# Ruling out fractional charges with products of consecutive integers: 10 electrons in 8 orbitals of silanol with its H3–O–Si–H4 dihedral at 30°

Silanol (H₄OSi, SMILES O[SiH3]), turned about its O–Si bond so that the dihedral H3–O–Si–H4 is 30° (from 60°). Bond lengths in Å: O–Si 1.63; Si–H4 1.46; Si–H6 1.47. We keep 10 electrons in 8 atom-centred combinations of RHF/6-31G* orbitals, and freeze the other 16. They are 1 = sp(O→Si), 2 = sp(Si→O), 3 = sp(O), 4 = sp(Si→H4), 5 = s(H4), 6 = sp(Si→H6), 7 = s(H6), 8 = p(O). Only h_pp and the Coulomb integrals (pp|qq) are kept, with the mean field of the other repulsion integrals included in h.

H = Σ h_pq E_pq + ½ Σ (pq|rs) (E_pq E_rs − δ_qr E_ps), where E_pq = a†_p↑ a_q↑ + a†_p↓ a_q↓. It is defined by these rounded integrals, in units of 5 millihartree, with h_pq = h_qp and (pq|rs) = (qp|rs) = (rs|pq). Any others are zero.
h11 = −1111, h22 = −670, h33 = −996, h44 = −602, h55 = −541, h66 = −606, h77 = −544, h88 = −970
(11|11) = 200, (11|22) = 85, (11|33) = 139, (11|44) = 62, (11|55) = 46, (11|66) = 62, (11|77) = 46, (11|88) = 147, (22|22) = 84, (22|33) = 66, (22|44) = 76, (22|55) = 57, (22|66) = 76, (22|77) = 57, (22|88) = 71, (33|33) = 172, (33|44) = 50, (33|55) = 39, (33|66) = 52, (33|77) = 41, (33|88) = 137, (44|44) = 95, (44|55) = 80, (44|66) = 78, (44|77) = 57, (44|88) = 54, (55|55) = 157, (55|66) = 57, (55|77) = 43, (55|88) = 42, (66|66) = 95, (66|77) = 80, (66|88) = 54, (77|77) = 157, (77|88) = 42, (88|88) = 148

Proved bounds with decimals are rounded down, and the gaps between bounds come from the printed numbers. Means, estimates and other approximate numbers below are rounded one at a time, so a list of them can miss its exact total in the last digit, and one that shows as zero may just be small. The bounds and gains that are used to compare choices come from unrounded coefficients, so a proof with rounded ones can differ from them. Choices that are combined are tuned again together, so their gains do not simply add.

With no hopping, H depends only on the occupations n_p, which are 0, 1 or 2 and add up to 10:
H = Σ h_pp n_p + ½ Σ (pp|pp) n_p (n_p − 1) + Σ_{p<q} (pp|qq) n_p n_q.
Its lowest value E belongs to the best way of assigning whole electrons to the atoms' orbitals. Finding that is hard in general, and a lower bound that is to stay tight as a real molecule's bonds are pulled apart has to solve a problem of this type. The aim is to prove which assignment is best without listing them all.

## Letting the occupations be any real numbers

Eliminate n8 with the total, and complete the square in each of the others. The weights are all positive, and the constant that is left gives E ≥ −4680.77. All the squares vanish when every orbital has the same potential, as in electronegativity equalization, which happens at
n ≈ (2.72, −0.47, 2.27, 1.02, 1.23, 1.00, 1.22, 1.01).

## A good assignment

Rounding these so as to keep their total gives the occupations 20212111, with the energy −4590. Now try moving one electron at a time.
From 20212111, the best moves change the energy by −45 for 4 → 8, −39 for 5 → 2, −22 for 5 → 4 and −70 for 5 → 8. Take 5 → 8.
From 20211112, the best moves change the energy by 19 for 4 → 2, 17 for 4 → 6, 19 for 6 → 2 and 17 for 6 → 4. None of them lowers it, so E ≤ −4660.

## Using that they are integers

Any sum q of occupations, with signs, is an integer, so (q − k)(q − k − 1) ≥ 0 for every integer k. Products of any two of the n_p and 2 − n_p are nonnegative too. We may subtract positive multiples of these from H, so long as its quadratic part stays positive, and complete the squares again. A product can help only if it is negative where the bound is now reached. And if the proof is to be exact, the product must be zero for the best assignment.

So in each round we use the unrounded occupations to evaluate (q − k)(q − k − 1) for every short sum q, with the k that makes it lowest, and every product of two of the n_p and 2 − n_p. Each table below has up to ten of the negative ones, picked to favour those that are short, strongly negative, and zero for our assignment. Rounding their tuned multiples can make the quadratic part negative, so we try five choices of safety margin and number of decimals, and keep the first whose bound rounds up to the highest integer.

## Round 1

With sums of up to four occupations, there are 968 products to choose from.

| product | its value there | gain, if it alone is added (computed) |
| --- | --- | --- |
| (2 − n1)(2 − n2) | −1.77 | 12.4 |
| (n1 − 2)(n1 − 3) | −0.20 | 1.9 |
| (n3 − 2)(n3 − 3) | −0.20 | 1.7 |
| (n5 − 1)(n5 − 2) | −0.18 | 2.4 |
| (n7 − 1)(n7 − 2) | −0.17 | 2.2 |
| n1 (2 − n1) | −1.95 | 12.4 |
| n2 (n2 + 1) | −0.25 | 1.2 |
| (n2 + n6)(n2 + n6 − 1) | −0.25 | 1.4 |
| (n3 + n5 − 3)(n3 + n5 − 4) | −0.25 | 3.8 |
| (n3 + n7 − 3)(n3 + n7 − 4) | −0.25 | 3.7 |

Each of these is zero for 20211112.

Tuning all the multiples together, and leaving out those that add little, subtract
16(2 − n1)(2 − n2) + 15(n3 − 2)(n3 − 3) + 21(n5 − 1)(n5 − 2) + 20(n7 − 1)(n7 − 2)
Completing the squares exactly then gives E ≥ −4661.59.

## Round 2

With the best multiples, the squares now vanish at n ≈ (2.00, −0.10, 2.00, 1.12, 1.00, 1.12, 1.00, 1.87).

| product | its value there | gain, if it alone is added (computed) |
| --- | --- | --- |
| (n4 − 1)(n4 − 2) | −0.10 | 0.2 |
| (n6 − 1)(n6 − 2) | −0.10 | 0.2 |
| (n8 − 1)(n8 − 2) | −0.11 | 0.7 |
| n2 (n2 + 1) | −0.09 | 0.1 |
| (n2 + n8 − 1)(n2 + n8 − 2) | −0.18 | 0.5 |
| (n2 − n4 + 2)(n2 − n4 + 1) | −0.17 | 0.1 |
| (n2 − n6 + 2)(n2 − n6 + 1) | −0.17 | 0.1 |
| (n4 + n6 − 2)(n4 + n6 − 3) | −0.18 | 0.5 |
| (n4 − n8 + 1)(n4 − n8) | −0.19 | 0.5 |
| (n6 − n8 + 1)(n6 − n8) | −0.19 | 0.6 |

Each of these is zero for 20211112.

Tuning all the multiples together, and leaving out those that add little, subtract in all
14.1(2 − n1)(2 − n2) + 8.6(n3 − 2)(n3 − 3) + 25.6(n5 − 1)(n5 − 2) + 24.9(n7 − 1)(n7 − 2) + 5(n8 − 1)(n8 − 2) + 3.4(n4 + n6 − 2)(n4 + n6 − 3) + 1.7(n4 − n8 + 1)(n4 − n8) + 1.9(n6 − n8 + 1)(n6 − n8)
Completing the squares exactly then gives E ≥ −4660.88.

## Result

Every assignment has an integer energy, so the bound can be rounded up. That proves that E = −4660 exactly for this Hamiltonian, and that no assignment is better than 20211112. Letting the occupations be any real numbers made the first bound too low by about 104 millihartree.

# The same method for H₇²⁺ as a straight chain with spacing 1.75 Å

H₇²⁺, as a straight chain with spacing 1.75 Å. We keep all 5 electrons, in 7 atom-centred combinations of ROHF/STO-6G orbitals of the quartet. They are 1 = s(H1), 2 = s(H2), 3 = s(H3), 4 = s(H4), 5 = s(H5), 6 = s(H6), 7 = s(H7). Only h_pp and the Coulomb integrals (pp|qq) are kept, with the mean field of the other repulsion integrals included in h.

H = Σ h_pq E_pq + ½ Σ (pq|rs) (E_pq E_rs − δ_qr E_ps), where E_pq = a†_p↑ a_q↑ + a†_p↓ a_q↓. It is defined by these rounded integrals, in units of 5 millihartree, with h_pq = h_qp and (pq|rs) = (qp|rs) = (rs|pq). Any others are zero.
h11 = −241, h22 = −290, h33 = −309, h44 = −314, h55 = −309, h66 = −290, h77 = −241
(11|11) = 157, (11|22) = 59, (11|33) = 30, (11|44) = 20, (11|55) = 15, (11|66) = 12, (11|77) = 10, (22|22) = 159, (22|33) = 60, (22|44) = 30, (22|55) = 20, (22|66) = 15, (22|77) = 12, (33|33) = 159, (33|44) = 60, (33|55) = 30, (33|66) = 20, (33|77) = 15, (44|44) = 159, (44|55) = 60, (44|66) = 30, (44|77) = 20, (55|55) = 159, (55|66) = 60, (55|77) = 30, (66|66) = 159, (66|77) = 59, (77|77) = 157

With no hopping, H depends only on the occupations n_p, which are 0, 1 or 2 and add up to 5:
H = Σ h_pp n_p + ½ Σ (pp|pp) n_p (n_p − 1) + Σ_{p<q} (pp|qq) n_p n_q.
Its lowest value E belongs to the best way of assigning whole electrons to the atoms' orbitals.

## Letting the occupations be any real numbers

Eliminate n7 with the total, and complete the square in each of the others. The weights are all positive, and the constant that is left gives E ≥ −1198.63. All the squares vanish when every orbital has the same potential, as in electronegativity equalization, which happens at
n ≈ (0.63, 0.74, 0.75, 0.76, 0.75, 0.74, 0.63).

## A good assignment

Rounding these so as to keep their total gives the occupations 0111110, with the energy −1127. Now try moving one electron at a time.
From 0111110, the best moves change the energy by 1 for 2 → 1, 4 for 3 → 1, 4 for 5 → 7 and 1 for 6 → 7. None of them lowers it, so E ≤ −1127.

## Round 1

With sums of up to four occupations, there are 560 products to choose from.

| product | its value there | gain, if it alone is added (computed) |
| --- | --- | --- |
| n1 (n1 − 1) | −0.23 | 10.4 |
| n2 (n2 − 1) | −0.19 | 4.2 |
| n3 (n3 − 1) | −0.19 | 3.8 |
| n4 (n4 − 1) | −0.18 | 3.7 |
| n5 (n5 − 1) | −0.19 | 3.8 |
| n6 (n6 − 1) | −0.19 | 4.2 |
| n7 (n7 − 1) | −0.23 | 10.4 |
| (n2 + n3 − 1)(n2 + n3 − 2) | −0.25 | 11.8 |
| (n2 + n4 − 1)(n2 + n4 − 2) | −0.25 | 8.3 |
| (n2 + n5 − 1)(n2 + n5 − 2) | −0.25 | 8.2 |

Each of these is zero for 0111110.

Tuning all the multiples together, and leaving out those that add little, subtract
58 n1 (n1 − 1) + 32 n2 (n2 − 1) + 39 n3 (n3 − 1) + 40 n4 (n4 − 1) + 39 n5 (n5 − 1) + 33 n6 (n6 − 1) + 58 n7 (n7 − 1)
Completing the squares exactly then gives E ≥ −1137.61.

## Round 2

With the best multiples the quadratic part becomes flat in some directions, so the bound is now reached on a whole line or plane, and what matters is a product's mean over a distribution there. The distribution that the products so far can't rule out has means and variances of about
(0.57, 0.72, 0.85, 0.72, 0.85, 0.72, 0.57) and (0.25, 0.20, 0.13, 0.20, 0.13, 0.20, 0.25).

| product | its mean there | gain, if it alone is added (computed) |
| --- | --- | --- |
| (n1 + n2 − 1)(n1 + n2 − 2) | −0.18 | 1.2 |
| (n2 + n3 − 1)(n2 + n3 − 2) | −0.20 | 0.7 |
| (n3 + n4 − 1)(n3 + n4 − 2) | −0.21 | 1.5 |
| (n4 + n5 − 1)(n4 + n5 − 2) | −0.21 | 1.5 |
| (n5 + n6 − 1)(n5 + n6 − 2) | −0.20 | 0.7 |
| (n6 + n7 − 1)(n6 + n7 − 2) | −0.18 | 1.2 |
| (n1 + n4 − n6)(n1 + n4 − n6 − 1) | −0.23 | 0.7 |
| (n2 + n6 − n4)(n2 + n6 − n4 − 1) | −0.19 | 0.6 |
| (n2 − n4 − n7 + 1)(n2 − n4 − n7) | −0.23 | 0.7 |
| (n3 + n4 + n5 − 2)(n3 + n4 + n5 − 3) | −0.20 | 1.4 |

Each of these is zero for 0111110.

Tuning all the multiples together, and leaving out those that add little, subtract in all
52.6 n1 (n1 − 1) + 35.1 n2 (n2 − 1) + 33.8 n3 (n3 − 1) + 34.9 n4 (n4 − 1) + 33.8 n5 (n5 − 1) + 35.1 n6 (n6 − 1) + 52.7 n7 (n7 − 1) + 13.7(n1 + n2 − 1)(n1 + n2 − 2) + 9.6(n2 + n3 − 1)(n2 + n3 − 2) + 13.1(n3 + n4 − 1)(n3 + n4 − 2) + 13(n4 + n5 − 1)(n4 + n5 − 2) + 9.6(n5 + n6 − 1)(n5 + n6 − 2) + 13.8(n6 + n7 − 1)(n6 + n7 − 2)
Completing the squares exactly then gives E ≥ −1127.12.

## Result

Every assignment has an integer energy, so the bound can be rounded up. That proves that E = −1127 exactly for this Hamiltonian, and that no assignment is better than 0111110. Letting the occupations be any real numbers made the first bound too low by about 358 millihartree.

# The same method for 5 electrons in 6 orbitals of S₄⁻ as a flat three-armed star with edges of 2.45 Å

S₄⁻, as a flat three-armed star (centre last) with edges of 2.45 Å. We keep 5 electrons in 6 atom-centred combinations of ROHF/6-31G* orbitals of the doublet, and freeze the other 60. They are 1 = p(S1→S4), 2 = p(S4→S1), 3 = p(S2), 4 = p(S3), 5 = px(S4), 6 = py(S4). Only h_pp and the Coulomb integrals (pp|qq) are kept, with the mean field of the other repulsion integrals included in h.

H = Σ h_pq E_pq + ½ Σ (pq|rs) (E_pq E_rs − δ_qr E_ps), where E_pq = a†_p↑ a_q↑ + a†_p↓ a_q↓. It is defined by these rounded integrals, in units of 5 millihartree, with h_pq = h_qp and (pq|rs) = (qp|rs) = (rs|pq). Any others are zero.
h11 = −208, h22 = −374, h33 = −208, h44 = −208, h55 = −374, h66 = −338
(11|11) = 98, (11|22) = 51, (11|33) = 28, (11|44) = 28, (11|55) = 46, (11|66) = 45, (22|22) = 103, (22|33) = 47, (22|44) = 47, (22|55) = 91, (22|66) = 81, (33|33) = 97, (33|44) = 28, (33|55) = 50, (33|66) = 45, (44|44) = 97, (44|55) = 50, (44|66) = 45, (55|55) = 103, (55|66) = 81, (66|66) = 82

With no hopping, H depends only on the occupations n_p, which are 0, 1 or 2 and add up to 5:
H = Σ h_pp n_p + ½ Σ (pp|pp) n_p (n_p − 1) + Σ_{p<q} (pp|qq) n_p n_q.
Its lowest value E belongs to the best way of assigning whole electrons to the atoms' orbitals.

## Letting the occupations be any real numbers

Eliminate n6 with the total, and complete the square in each of the others. The weights are all positive, and the constant that is left gives E ≥ −976.69. All the squares vanish when every orbital has the same potential, as in electronegativity equalization, which happens at
n ≈ (0.39, 1.38, 0.39, 0.39, 1.34, 1.11).

## A good assignment

Rounding these so as to keep their total gives the occupations 011111, with the energy −937. Now try moving one electron at a time.
From 011111, the best moves change the energy by −14 for 3 → 2, −11 for 3 → 5, −11 for 3 → 6 and −14 for 4 → 2. Take 3 → 2.
From 020111, the best moves change the energy by 3 for 2 → 5, 3 for 2 → 6, 4 for 4 → 1 and 0 for 4 → 3. None of them lowers it, so E ≤ −951.

## Round 1

With sums of up to four occupations, there are 302 products to choose from.

| product | its value there | gain, if it alone is added (computed) |
| --- | --- | --- |
| (n2 − 1)(n2 − 2) | −0.23 | 1.2 |
| (n5 − 1)(n5 − 2) | −0.23 | 1.0 |
| n1 (n1 − 1) | −0.24 | 6.1 |
| n3 (n3 − 1) | −0.24 | 6.1 |
| n4 (n4 − 1) | −0.24 | 6.1 |
| (n1 + n6 − 1)(n1 + n6 − 2) | −0.25 | 1.7 |
| (n2 + n6 − 2)(n2 + n6 − 3) | −0.25 | 1.6 |
| (n3 + n6 − 1)(n3 + n6 − 2) | −0.25 | 1.7 |
| (n4 + n6 − 1)(n4 + n6 − 2) | −0.25 | 1.7 |
| (n5 + n6 − 2)(n5 + n6 − 3) | −0.25 | 1.4 |

Each of these is zero for 020111.

Tuning all the multiples together, and leaving out those that add little, subtract
4(n2 − 1)(n2 − 2) + 3.2(n5 − 1)(n5 − 2) + 31.1 n1 (n1 − 1) + 32.9 n3 (n3 − 1) + 32.9 n4 (n4 − 1) + 1.5(n3 + n6 − 1)(n3 + n6 − 2) + 1.5(n4 + n6 − 1)(n4 + n6 − 2)
Completing the squares exactly then gives E ≥ −952.62.

## Round 2

With the best multiples the quadratic part becomes flat in some directions, so the bound is now reached on a whole line or plane, and what matters is a product's mean over a distribution there. The distribution that the products so far can't rule out has means and variances of about
(0.52, 1.13, 0.14, 0.14, 1.56, 1.52) and (0.25, 0.11, 0.12, 0.12, 0.25, 0.03).

| product | its mean there | gain, if it alone is added (computed) |
| --- | --- | --- |
| (n6 − 1)(n6 − 2) | −0.22 | 0.5 |
| (n1 + n2 − 1)(n1 + n2 − 2) | −0.20 | 0.3 |
| (n1 + n3)(n1 + n3 − 1) | −0.11 | 0.1 |
| (n1 + n4)(n1 + n4 − 1) | −0.11 | 0.1 |
| (n2 + n5 − 2)(n2 + n5 − 3) | −0.19 | 0.3 |
| (n3 − n6 + 2)(n3 − n6 + 1) | −0.17 | 0.0 |
| (n1 + n3 + n4)(n1 + n3 + n4 − 1) | −0.16 | 0.4 |
| (n1 + n6 − n5)(n1 + n6 − n5 − 1) | −0.22 | 0.3 |
| (n1 − n5 − n6 + 3)(n1 − n5 − n6 + 2) | −0.22 | 0.4 |
| (n2 + n5 + n6 − 4)(n2 + n5 + n6 − 5) | −0.16 | 0.4 |

Each of these is zero for 020111.

Tuning all the multiples together, and leaving out those that add little, subtract in all
3(n2 − 1)(n2 − 2) + 3(n5 − 1)(n5 − 2) + 32 n1 (n1 − 1) + 33 n3 (n3 − 1) + 33 n4 (n4 − 1) + 4(n2 + n5 − 2)(n2 + n5 − 3) + 6(n2 + n5 + n6 − 4)(n2 + n5 + n6 − 5)
Completing the squares exactly then gives E ≥ −952.46.
With the best unrounded multiples, the bound is reached at occupations that round to 110021, whose energy is −952. That is better than our assignment, so take it instead.

## Result

Every assignment has an integer energy, so the bound can be rounded up. That proves that E = −952 exactly for this Hamiltonian, and that no assignment is better than 110021. Letting the occupations be any real numbers made the first bound too low by about 123 millihartree.

# The same method for 10 electrons in 8 orbitals of carbonyl ylide

Carbonyl ylide (C₂H₄O, SMILES C=[O+][CH2-], with its heavy atoms numbered from the left). Bond lengths in Å: C1–O, O–C3 1.28; C1–H4 1.07. We keep 10 electrons in 8 atom-centred combinations of RHF/def2-SVP orbitals, and freeze the other 14. They are 1 = sp(C1→O), 2 = sp(O→C1), 3 = sp(O), 4 = sp(C1→H4), 5 = s(H4), 6 = p(C1), 7 = p(O), 8 = p(C3). Only h_pp and the Coulomb integrals (pp|qq) are kept, with the mean field of the other repulsion integrals included in h.

H = Σ h_pq E_pq + ½ Σ (pq|rs) (E_pq E_rs − δ_qr E_ps), where E_pq = a†_p↑ a_q↑ + a†_p↓ a_q↓. It is defined by these rounded integrals, in units of 5 millihartree, with h_pq = h_qp and (pq|rs) = (qp|rs) = (rs|pq). Any others are zero.
h11 = −915, h22 = −1223, h33 = −1087, h44 = −838, h55 = −604, h66 = −780, h77 = −1090, h88 = −584
(11|11) = 154, (11|22) = 118, (11|33) = 85, (11|44) = 128, (11|55) = 75, (11|66) = 117, (11|77) = 91, (11|88) = 49, (22|22) = 225, (22|33) = 154, (22|44) = 84, (22|55) = 56, (22|66) = 83, (22|77) = 167, (22|88) = 65, (33|33) = 177, (33|44) = 66, (33|55) = 50, (33|66) = 65, (33|77) = 149, (33|88) = 65, (44|44) = 165, (44|55) = 102, (44|66) = 119, (44|77) = 69, (44|88) = 40, (55|55) = 160, (55|66) = 75, (55|77) = 49, (55|88) = 31, (66|66) = 116, (66|77) = 70, (66|88) = 43, (77|77) = 169, (77|88) = 70, (88|88) = 116

With no hopping, H depends only on the occupations n_p, which are 0, 1 or 2 and add up to 10:
H = Σ h_pp n_p + ½ Σ (pp|pp) n_p (n_p − 1) + Σ_{p<q} (pp|qq) n_p n_q.
Its lowest value E belongs to the best way of assigning whole electrons to the atoms' orbitals.

## Letting the occupations be any real numbers

Eliminate n8 with the total, and complete the square in each of the others. The weights are all positive, and the constant that is left gives E ≥ −5206.23. All the squares vanish when every orbital has the same potential, as in electronegativity equalization, which happens at
n ≈ (−0.09, 1.97, 2.29, 1.33, 0.65, 1.63, 1.04, 1.18).

## A good assignment

Rounding these so as to keep their total gives the occupations 02211211, with the energy −5191. Now try moving one electron at a time.
From 02211211, the best moves change the energy by 24 for 2 → 7, 29 for 4 → 1, 12 for 6 → 1 and 18 for 6 → 4. None of them lowers it, so E ≤ −5191.

## Round 1

With sums of up to four occupations, there are 968 products to choose from.

| product | its value there | gain, if it alone is added (computed) |
| --- | --- | --- |
| (2 − n1)(2 − n3) | −0.61 | 1.9 |
| (n3 − 2)(n3 − 3) | −0.21 | 1.9 |
| (n4 − 1)(n4 − 2) | −0.22 | 2.0 |
| (n6 − 1)(n6 − 2) | −0.23 | 1.4 |
| (n8 − 1)(n8 − 2) | −0.15 | 1.6 |
| n3 (2 − n3) | −0.67 | 1.9 |
| n5 (n5 − 1) | −0.23 | 6.3 |
| (n1 + n6 − 1)(n1 + n6 − 2) | −0.25 | 2.7 |
| (n3 + n8 − 3)(n3 + n8 − 4) | −0.25 | 3.9 |
| (n4 + n8 − 2)(n4 + n8 − 3) | −0.25 | 2.8 |

Each of these is zero for 02211211.

Tuning all the multiples together, and leaving out those that add little, subtract
12(n3 − 2)(n3 − 3) + 8(n8 − 1)(n8 − 2) + 34 n5 (n5 − 1) + 11(n1 + n6 − 1)(n1 + n6 − 2)
Completing the squares exactly then gives E ≥ −5195.25.

## Round 2

With the best multiples, the squares now vanish at n ≈ (0.14, 1.92, 2.00, 0.82, 1.00, 1.86, 1.26, 1.00).

| product | its value there | gain, if it alone is added (computed) |
| --- | --- | --- |
| (n6 − 1)(n6 − 2) | −0.12 | 0.3 |
| (n7 − 1)(n7 − 2) | −0.19 | 1.2 |
| n1 (n1 − 1) | −0.12 | 0.3 |
| n4 (n4 − 1) | −0.15 | 0.2 |
| (n1 + n7 − 1)(n1 + n7 − 2) | −0.24 | 0.9 |
| (n2 + n4 − 2)(n2 + n4 − 3) | −0.19 | 0.2 |
| (n2 − n7)(n2 − n7 − 1) | −0.23 | 0.8 |
| (n4 + n6 − 2)(n4 + n6 − 3) | −0.22 | 1.3 |
| (n4 − n7 + 1)(n4 − n7) | −0.25 | 0.6 |
| (n6 − n7)(n6 − n7 − 1) | −0.24 | 0.5 |

Each of these is zero for 02211211.

Tuning all the multiples together, and leaving out those that add little, subtract in all
15(n3 − 2)(n3 − 3) + 9(n8 − 1)(n8 − 2) + 38 n5 (n5 − 1) + 11(n1 + n6 − 1)(n1 + n6 − 2) + 6(n7 − 1)(n7 − 2) + 6(n4 + n6 − 2)(n4 + n6 − 3)
Completing the squares exactly then gives E ≥ −5193.23.

## Round 3

With the best multiples the quadratic part becomes flat in some directions, so the bound is now reached on a whole line or plane, and what matters is a product's mean over a distribution there. The distribution that the products so far can't rule out has means and variances of about
(−0.05, 2.04, 2.05, 0.87, 0.97, 2.04, 1.07, 1.00) and (0.02, 0.00, 0.05, 0.00, 0.03, 0.05, 0.07, 0.00).

| product | its mean there | gain, if it alone is added (computed) |
| --- | --- | --- |
| n4 (n4 − 1) | −0.11 | 0.2 |
| (n1 + n4)(n1 + n4 − 1) | −0.14 | 0.2 |
| (n2 − n4 − 1)(n2 − n4 − 2) | −0.14 | 0.2 |
| (n3 + n7 − 3)(n3 + n7 − 4) | −0.11 | 0.3 |
| (n3 − n4 − 1)(n3 − n4 − 2) | −0.12 | 0.1 |
| (n4 + n5 − 1)(n4 + n5 − 2) | −0.12 | 0.1 |
| (n4 + n8 − 1)(n4 + n8 − 2) | −0.11 | 0.1 |
| (n6 + n7 − 3)(n6 + n7 − 4) | −0.10 | 0.1 |
| (n3 + n7 − n4 − 2)(n3 + n7 − n4 − 3) | −0.18 | 0.3 |
| (n4 − n6 − n7 + 3)(n4 − n6 − n7 + 2) | −0.18 | 0.1 |

Each of these is zero for 02211211.

Tuning all the multiples together, and leaving out those that add little, subtract in all
15(n3 − 2)(n3 − 3) + 15(n8 − 1)(n8 − 2) + 38 n5 (n5 − 1) + 10(n1 + n6 − 1)(n1 + n6 − 2) + 5(n7 − 1)(n7 − 2) + 5(n4 + n6 − 2)(n4 + n6 − 3) + 3(n2 − n4 − 1)(n2 − n4 − 2) + 7(n3 + n7 − 3)(n3 + n7 − 4)
Completing the squares exactly then gives E ≥ −5192.68.

## Round 4

With the best multiples the quadratic part becomes flat in some directions, so the bound is now reached on a whole line or plane, and what matters is a product's mean over a distribution there. The distribution that the products so far can't rule out has means and variances of about
(−0.11, 2.13, 2.00, 0.98, 0.99, 2.00, 1.02, 1.00) and (0.02, 0.00, 0.00, 0.10, 0.01, 0.03, 0.01, 0.00).

| product | its mean there | gain, if it alone is added (computed) |
| --- | --- | --- |
| (n2 − 2)(n2 − 3) | −0.11 | 0.4 |
| n1 (n1 + 1) | −0.08 | 0.1 |
| n2 (2 − n2) | −0.27 | 0.8 |
| n6 (2 − n2) | −0.26 | 0.6 |
| (n1 − n2 + 3)(n1 − n2 + 2) | −0.17 | 0.3 |
| (n2 + n3 − 4)(n2 + n3 − 5) | −0.11 | 0.4 |
| (n2 + n7 − 3)(n2 + n7 − 4) | −0.12 | 0.6 |
| (n2 + n8 − 3)(n2 + n8 − 4) | −0.11 | 0.3 |
| (n1 + n7 − n2 + 2)(n1 + n7 − n2 + 1) | −0.17 | 0.1 |
| (n1 + n8 − n2 + 2)(n1 + n8 − n2 + 1) | −0.18 | 0.3 |

Each of these is zero for 02211211.

Tuning all the multiples together, and leaving out those that add little, subtract in all
12.5(n3 − 2)(n3 − 3) + 18.3(n8 − 1)(n8 − 2) + 35.9 n5 (n5 − 1) + 6.3(n1 + n6 − 1)(n1 + n6 − 2) + 6.8(n4 + n6 − 2)(n4 + n6 − 3) + 17.6(n3 + n7 − 3)(n3 + n7 − 4) + 4.3 n2 (2 − n2) + 3(n2 + n3 − 4)(n2 + n3 − 5) + 7.3(n2 + n7 − 3)(n2 + n7 − 4)
Completing the squares exactly then gives E ≥ −5191.46.

## Result

Every assignment has an integer energy, so the bound can be rounded up. That proves that E = −5191 exactly for this Hamiltonian, and that no assignment is better than 02211211. Letting the occupations be any real numbers made the first bound too low by about 76 millihartree.